Seven quantum particles joined as a network of 12 bonds: bounds from springs

Seven distinguishable particles of mass 1 move in the three-dimensional continuum at zero total momentum. They are bonded along 12, 13, 14, 15, 23, 24, 25, 34, 35, 46, 56, 67, and H = Σpᵢ²/2mᵢ + Σ_bonds v(r), with ħ = 1. Bound the ground-state energy E for v = −1/√r and v = r.

Bounds are rounded outwards (lower ones down, upper ones up), and the constants in their formulas in the safe direction. Percentages come from the printed numbers.

If the kinetic energy is at least Σap², with each p conjugate to its bond, then E is at least the sum of the lowest levels e(a) of ap² + v. The naive split divides each particle's 1/2m equally among its bonds. Any springs kr²/2 on the bonds give a split that wastes nothing: if their ground state has ⟨r²⟩ = (3/2)D on a bond, then a = kD²/2 and p = Σₗ⟨rₗ·r⟩pₗ/⟨r²⟩ (optimized Hall–Post). In the tables D, a and e are rounded down in turn, and sums count each bond of a row. For k = 1 the normal modes' z = ω² solve (z − 4)(z − 5)²(z³ − 10z² + 26z − 14) = 0, and are 0.727, 3.14, 4, 5, 5, 6.13, so Σω = ΣD ≈ 11.57.
bonds | naive a | D | a
12, 13, 23 | 1/8 + 1/8 = 1/4 | 0.894427 | 0.399999
14, 15, 24, 25, 34, 35 | 1/8 + 1/8 = 1/4 | 0.912433 | 0.416266
46, 56 | 1/8 + 1/6 = 7/24 | 1.046266 | 0.547336
67 | 1/6 + 1/2 = 2/3 | 1.322865 | 0.874985

For v = −1/√r, scaling gives e(a) ≥ −0.438042/a^(1/3). The best springs obey k ∝ 1/D^(5/4), solved by iteration (0.07 s) and rounded.
bond | naive e | e at k = 1 | tuned k | D | a | e
12 (×3) | −0.6954 | −0.59452 | 1 | 0.9035 | 0.4081 | −0.59056
14 (×6) | −0.6954 | −0.58667 | 0.95 | 0.9437 | 0.4230 | −0.58354
46 (×2) | −0.6606 | −0.53551 | 0.66 | 1.2583 | 0.5224 | −0.54390
67 | −0.5015 | −0.45799 | 0.31 | 2.3087 | 0.8261 | −0.46685
Summing over bonds gives E ≥ −8.0813 (naive), −6.83259 (k = 1) and −6.82757 (tuned k). Parabolas α + 0.0569 kr²/2 that touch v lie above it, so envelope theory gives Σα + (3/2)Σω ≤ −9.3645 + 15.7002 × √0.0569, and E ≤ −5.6194. A Gaussian with variances sD has ⟨H⟩ ≤ 3.9251/s − 10.203/s^(1/4), so E ≤ −6.6281 at s = 1.78. Write it as exp(−ρ²/4s). Any function of this hyperradius ρ sees at most −0.87225∇² − 20.643/√ρ in 18 dimensions, the operator that reproduces those terms, so E ≤ −6.6641.
Thus −6.82757 ≤ E ≤ −6.6641. Relative to the best upper bound, the three splits fall short by 21%, 2.5% and 2.5%, and the envelope misses by 16%. Tuning the springs closes 3% of the gap left at k = 1.

For v = r, scaling gives e(a) ≥ 2.3381 a^(1/3). The best springs obey k ∝ 1/√D, solved by iteration (0.07 s) and rounded.
bond | naive e | e at k = 1 | tuned k | D | a | e
12 (×3) | 1.472 | 1.72272 | 1 | 0.896221 | 0.401606 | 1.72502
14 (×6) | 1.472 | 1.74576 | 0.99 | 0.919187 | 0.418227 | 1.74850
46 (×2) | 1.550 | 1.91255 | 0.91 | 1.090959 | 0.541537 | 1.90577
67 | 2.042 | 2.23629 | 0.77 | 1.498576 | 0.864606 | 2.22742
Summing over bonds gives E ≥ 18.390 (naive), 21.70411 (k = 1) and 21.70502 (tuned k). Parabolas α + 0.819 kr²/2 that touch v lie above it, so envelope theory gives Σα + (3/2)Σω ≤ 7.667 + 16.933 × √0.819, and E ≤ 22.992. A Gaussian with variances sD has ⟨H⟩ ≤ 4.2331/s + 18.999 √s, so E ≤ 21.768 at s = 0.583. Functions of its hyperradius see at most −0.94069∇² + 4.5408 ρ in 18 dimensions, so E ≤ 21.755.
Thus 21.70502 ≤ E ≤ 21.755. Relative to the best upper bound, the three splits fall short by 15%, 0.23% and 0.23%, and the envelope misses by 5.7%. Tuning the springs closes 2% of the gap left at k = 1.